⁴³Ca in the f7/2–p3/2–p1/2–f5/2 shell model with a Gaussian force

⁴³Ca is modelled as three neutrons outside an inert ⁴⁰Ca core, in the finite basis of the orbits 0f7/2, 1p3/2, 1p1/2 and 0f5/2 at ε = 0, 2.1, 4 and 6.5 MeV. They interact only through the force v exp(−r₁₂²/(0.8 b)²), for oscillator orbitals of length b, with v = −32 MeV in spin singlets and 16 MeV in triplets. Bound the ground-state energy E, the lowest of 145 levels.

Bounds are rounded outwards (lower ones down, upper ones up). Gaps come from the printed numbers, and each set of other percentages is rounded to sum to 100%, counting any unlisted rest.

Some diagonal elements of the interaction V, in MeV:
f7/2–f7/2, J = 0, 2, 4, 6: −1.26, −0.26, −0.09, −0.02
f7/2–p3/2, J = 2…5: −0.62, 0.10, −0.17, 0.27
f7/2–p1/2, J = 3, 4: 0.23, −0.25
p3/2–p3/2, J = 0, 2: −1.16, −0.17
p3/2–p1/2, J = 1, 2: 0.29, −0.64
p1/2–p1/2, J = 0: −0.43
Between J = 0 pairs in f7/2, p3/2, p1/2, f5/2, V ≈ [−1.26, −0.52, −0.42, −1.64; −0.52, −1.16, −1.03, −0.50; −0.42, −1.03, −0.43, −0.29; −1.64, −0.50, −0.29, −0.78].

Average over all determinants of (f7/2)³. Pair counts times means of the unrounded V are 3·(−0.131) for f7/2–f7/2. With Σε = 0, this centroid gives E ≤ −0.39.

H is the sum over 3 pairs of V + (ε₁ + ε₂)/2, whose lowest eigenvalues are at least −1.858 (J = 0), −0.661 (J = 2), −0.254 (J = 4) and −0.128 (J = 6). So E ≥ 3·(−1.858) ≥ −5.58. By Sasaki's bound one pair state holds at most (3 − 1)/2 = one pair, so filling the multiplets gives E ≥ 1·(−1.858) + 2·(−0.661) ≥ −3.18.

Minimizing ⟨H⟩ over two-body density matrices that obey necessary conditions gives a lower bound. Coupled to good angular momentum, the matrix has 94 entries. D, Q and G require ⟨O†O⟩ ≥ 0 for O = aa, a†a† and a†a, and T1 and T2 require ⟨O†O + OO†⟩ ≥ 0 for a†a†a† and a†a†a, in blocks labelled by the rank of O. Where a row's optimum clearly violates a block not yet imposed, one is named.
conditions | blocks, largest size | E ≥ | gap | violated eigenvalue | time
D | 7, 8 | −5.58 | 128% | G(1): −0.32 | 30 ms
DQ | 14, 8 | −5.58 | 128% | G(1): −0.32 | 50 ms
DG | 15, 13 | −2.26 | 26% | – | 0.1 s
DQG | 22, 13 | −2.26 | 26% | – | 0.1 s
+T1 | 31, 28 | −2.26 | 26% | – | 0.3 s
+T2 | 41, 89 | −2.24 | 25% | – | 3 s
From above, Hartree–Fock (0.2 s) gives −0.70 and diagonalization (145 states, 10 ms) gives −1.43. So −2.24 ≤ E ≤ −1.43 MeV, with the lower bound from the +T2 row, whose own certificate isn't printed. Gaps to that upper bound are shares of 3.25 MeV, the depth of V's lowest eigenvalue.

In the trial state, the DQG certificate's squares make up its gap of 0.83 MeV (G 98%, D 2%). Of its 8 G blocks, these matter most. Listed, from unrounded values, are the lowest eigenvalue at the DQ optimum, the MeV lost if the block is dropped, its squares' value in the trial state, and the main transitions in its leading square.
block | eigenvalue | loss | value | transitions
(1) | −0.32 | 0.31 | 0.33 | 65% f5/2→f7/2, 9% f5/2→f5/2, 9% p1/2→p3/2
(3) | −0.32 | 0.17 | 0.27 | 21% p1/2→f7/2, 19% f5/2→f7/2, 17% f5/2→f5/2
(5) | −0.32 | 0.11 | 0.18 | 61% f5/2→f5/2, 20% f7/2→f7/2, 17% p3/2→f7/2
(2) | −0.10 | 0.0063 | 0.02 | 41% f5/2→f7/2, 12% f5/2→p3/2, 10% p1/2→p3/2

The orbits' occupations (uncertified), and the number of pairs in the fullest J = 0 state, with I the total spin:
optimum | f7/2 | p3/2 | p1/2 | f5/2 | pairs | ⟨I²⟩
DQ | 2.59 | 0.20 | 0.05 | 0.15 | 3.00 | −42.9
DQG | 2.89 | 0.06 | 0.01 | 0.04 | 1.32 | 0.008
+T1 | 2.89 | 0.06 | 0.01 | 0.04 | 1.32 | 0.008
+T2 | 2.89 | 0.06 | 0.01 | 0.04 | 1.32 | 0.01
Hartree–Fock | 2.98 | 0.02 | 0.002 | 0.004 | 0.24 | 15.8
diagonalization | 2.93 | 0.03 | 0.01 | 0.03 | 0.75 | 15.8
The +T2 optimum is still no state, as an odd number of nucleons has ⟨I²⟩ ≥ 3/4.

Neighbouring nuclei, with the same H, have these two lower bounds and upper bound:
nucleus | DQG | +T2 | E ≤
⁴²Ca | −1.57 | −1.57 | −1.56
⁴³Ca | −2.26 | −2.24 | −1.43
⁴⁴Ca | −2.87 | −2.84 | −2.81
⁴⁵Ca | −3.42 | −3.36 | −2.56
Removing a neutron from ⁴³Ca changes E by −0.14 to 0.68 MeV. E(⁴²Ca) + E(⁴⁴Ca) − 2E(⁴³Ca) is between −1.55 and 0.11, which leaves its sign open.